4 bosons with linear attraction and Coulomb repulsion in 2D

In the 2D continuum (ħ = 1), 4 bosons have H = Σ pᵢ²/2 + Σ (1/(4rᵢⱼ) + rᵢⱼ), with 6 pairs. Bound the lowest energy E at zero total momentum.

Final and intermediate bounds are rounded outwards (lower ones down, upper ones up), with their coefficients rounded in the safe direction. Gaps come from the printed numbers.

1. Hall and Post's identity. At zero total momentum Σ pᵢ² = Σ (pᵢ − pⱼ)²/4, so H is 1/2 of a sum over pairs of h = −∇² + 1/(2r) + 2r.

2. A Coulomb envelope. Positive powers of r are convex in 1/r, so they lie above their tangents, and −∇² − g/r ≥ −g²/(2ℓ + 1)² at angular momentum ℓ.
Touching at r = 0.76, h ≥ −∇² + 3.04 − 0.6552/r ≥ 3.04 − 0.6552²/1 ≥ 2.6107.
So E ≥ 3·2.6107 ≥ 7.832.

3. Local energies. If φu > 0 and Q = r(h − ε)(φu)/φ ≥ 0, then h ≥ ε at that angular momentum, by Barta's inequality. The polynomial u is the series solution of Q = 0, cut off and rounded down.
ε = 3.1, φ = exp(−1.2r): Q = −ru″ − (1 − 2.4r)u′ + (1.7 − 4.54r + 2r²)u.
Then u = 1 + 1.7r gives Q ≥ 2.43r − 5.72r² + 3.4r³ ≥ 0, as 5.72² ≤ 4·2.43·3.4.
ε = 3.33, φ = exp(−1.8r): Q = −ru″ − (1 − 3.6r)u′ + (2.3 − 6.57r + 2r²)u.
Then u = 1 + 2.3r + 1.75r² gives Q ≥ 3.514r² − 6.898r³ + 3.5r⁴ ≥ 0, as 6.898² ≤ 4·3.514·3.5.
ε = 3.43, φ = exp(−2.3r): Q = −ru″ − (1 − 4.6r)u′ + (2.8 − 8.72r + 2r²)u.
Then u = 1 + 2.8r + 3r² + 1.5r³ gives Q ≥ 0.084r² + 4.34r³ − 7.08r⁴ + 3r⁵ ≥ 0, as 7.08² ≤ 4·4.34·3.
ε = 3.49, φ = exp(−2.7r): Q = −ru″ − (1 − 5.4r)u′ + (3.2 − 10.78r + 2r²)u.
Then u = 1 + 3.2r + 4.18r² + 2.89r³ + 1.08r⁴ gives Q ≥ 0.02r + 0.014r² + 0.1256r³ + 3.989r⁴ − 5.863r⁵ + 2.16r⁶ ≥ 0, as 5.863² ≤ 4·3.989·2.16.
The first polynomial gives E ≥ 3·3.1 = 9.3, and the last E ≥ 3·3.49 = 10.47.

4. A trial state. With all 4 in exp(−r²/2), the relative motion has the oscillator energy 3, half of it kinetic, and Σ⟨1/rᵢⱼ⟩ = 6·√(π/2) ≤ 7.5199 and Σ⟨rᵢⱼ⟩ = 6·√(π/2) ≤ 7.5199.

5. The upper bound. Stretching that state by t gives ⟨H⟩ ≤ 3/(2t²) + 1.8800/t + 7.5199t. At t = 0.85, E ≤ 10.680.

Result: 10.47 ≤ E ≤ 10.680. Relative to the trial state's kinetic energy, (3/2)/0.85² ≈ 2.08, the gaps are 137% (Coulomb envelope), 66.3% (first polynomial) and 10.1% (last polynomial). The pair's numerical solution, which guided each ε, would give 10.647 (uncertified).

Second case. 4 bosons have H = Σ pᵢ²/2 + Σ (1/(2rᵢⱼ) + rᵢⱼ), with 6 pairs.

1. Hall and Post's identity. At zero total momentum Σ pᵢ² = Σ (pᵢ − pⱼ)²/4, so H is 1/2 of a sum over pairs of h = −∇² + 1/r + 2r.

2. A Coulomb envelope.
Touching at r = 0.9, h ≥ −∇² + 3.6 − 0.62/r ≥ 3.6 − 0.62²/1 = 3.2156.
So E ≥ 3·3.2156 ≥ 9.646.

3. Local energies.
ε = 3.6, φ = exp(−r): Q = −ru″ − (1 − 2r)u′ + (2 − 4.6r + 2r²)u.
Then u = 1 + 2r gives Q ≥ 3.4r − 7.2r² + 4r³ ≥ 0, as 7.2² ≤ 4·3.4·4.
ε = 3.90, φ = exp(−1.7r): Q = −ru″ − (1 − 3.4r)u′ + (2.7 − 6.79r + 2r²)u.
Then u = 1 + 2.7r + 2.4r² gives Q ≥ 0.08r + 6.46r² − 10.9r³ + 4.8r⁴ ≥ 0, as 10.9² ≤ 4·6.46·4.8.
ε = 4.07, φ = exp(−2.2r): Q = −ru″ − (1 − 4.4r)u′ + (3.2 − 8.91r + 2r²)u.
Then u = 1 + 3.2r + 3.852r² + 2.190r³ gives Q ≥ 0.002r + 0.002r² + 7.9946r³ − 11.809r⁴ + 4.38r⁵ ≥ 0, as 11.809² ≤ 4·7.9946·4.38.
ε = 4.12, φ = exp(−2.6r): Q = −ru″ − (1 − 5.2r)u′ + (3.6 − 10.88r + 2r²)u.
Then u = 1 + 3.6r + 5.2r² + 3.95r³ + 1.65r⁴ gives Q ≥ 0.082r² + 0.064r³ + 7.684r⁴ − 10.06r⁵ + 3.3r⁶ ≥ 0, as 10.06² ≤ 4·7.684·3.3.
The first polynomial gives E ≥ 3·3.6 = 10.8, and the last E ≥ 3·4.12 = 12.36.

4. A trial state. As in the last case.

5. The upper bound. Stretching that state by t gives ⟨H⟩ ≤ 3/(2t²) + 3.7600/t + 7.5199t. At t = 0.96, E ≤ 12.764.

Result: 12.36 ≤ E ≤ 12.764. Relative to the trial state's kinetic energy, (3/2)/0.96² ≈ 1.63, the gaps are 191% (Coulomb envelope), 120% (first polynomial) and 24.8% (last polynomial). The pair's numerical solution would give 12.596 (uncertified).

Third case. 4 bosons have H = Σ pᵢ²/2 + Σ (1/rᵢⱼ + rᵢⱼ), with 6 pairs.

1. Hall and Post's identity. At zero total momentum Σ pᵢ² = Σ (pᵢ − pⱼ)²/4, so H is 1/2 of a sum over pairs of h = −∇² + 2/r + 2r.

2. A Coulomb envelope.
Touching at r = 1.1, h ≥ −∇² + 4.4 − 0.42/r ≥ 4.4 − 0.42²/1 = 4.2236.
So E ≥ 3·4.2236 ≥ 12.670.

3. Local energies.
ε = 4.5, φ = exp(−r): Q = −ru″ − (1 − 2r)u′ + (3 − 5.5r + 2r²)u.
Then u = 1 + 3r gives Q ≥ 9.5r − 14.5r² + 6r³ ≥ 0, as 14.5² ≤ 4·9.5·6.
ε = 4.8, φ = exp(−1.4r): Q = −ru″ − (1 − 2.8r)u′ + (3.4 − 6.76r + 2r²)u.
Then u = 1 + 3.4r + 3.5r² gives Q ≥ 0.32r + 10.5r² − 16.9r³ + 7r⁴ ≥ 0, as 16.9² ≤ 4·10.5·7.
ε = 5.02, φ = exp(−2r): Q = −ru″ − (1 − 4r)u′ + (4 − 9.02r + 2r²)u.
Then u = 1 + 4r + 5.7r² + 3.8r³ gives Q ≥ 0.18r + 0.12r² + 17.3r³ − 22.9r⁴ + 7.6r⁵ ≥ 0, as 22.9² ≤ 4·17.3·7.6.
ε = 5.11, φ = exp(−2.3r): Q = −ru″ − (1 − 4.6r)u′ + (4.3 − 10.4r + 2r²)u.
Then u = 1 + 4.3r + 6.96r² + 5.69r³ + 2.45r⁴ gives Q ≥ 0.03r + 0.03r² + 0.005r³ + 10.35r⁴ − 14.1r⁵ + 4.9r⁶ ≥ 0, as 14.1² ≤ 4·10.35·4.9.
The first polynomial gives E ≥ 3·4.5 = 13.5, and the last E ≥ 3·5.11 = 15.33.

4. A trial state. As in the last case.

5. The upper bound. Stretching that state by t gives ⟨H⟩ ≤ 3/(2t²) + 7.5199/t + 7.5199t. At t = 1.16, E ≤ 16.321.

Result: 15.33 ≤ E ≤ 16.321. Relative to the trial state's kinetic energy, (3/2)/1.16² ≈ 1.11, the gaps are 329% (Coulomb envelope), 254% (first polynomial) and 89.3% (last polynomial). The pair's numerical solution would give 15.690 (uncertified).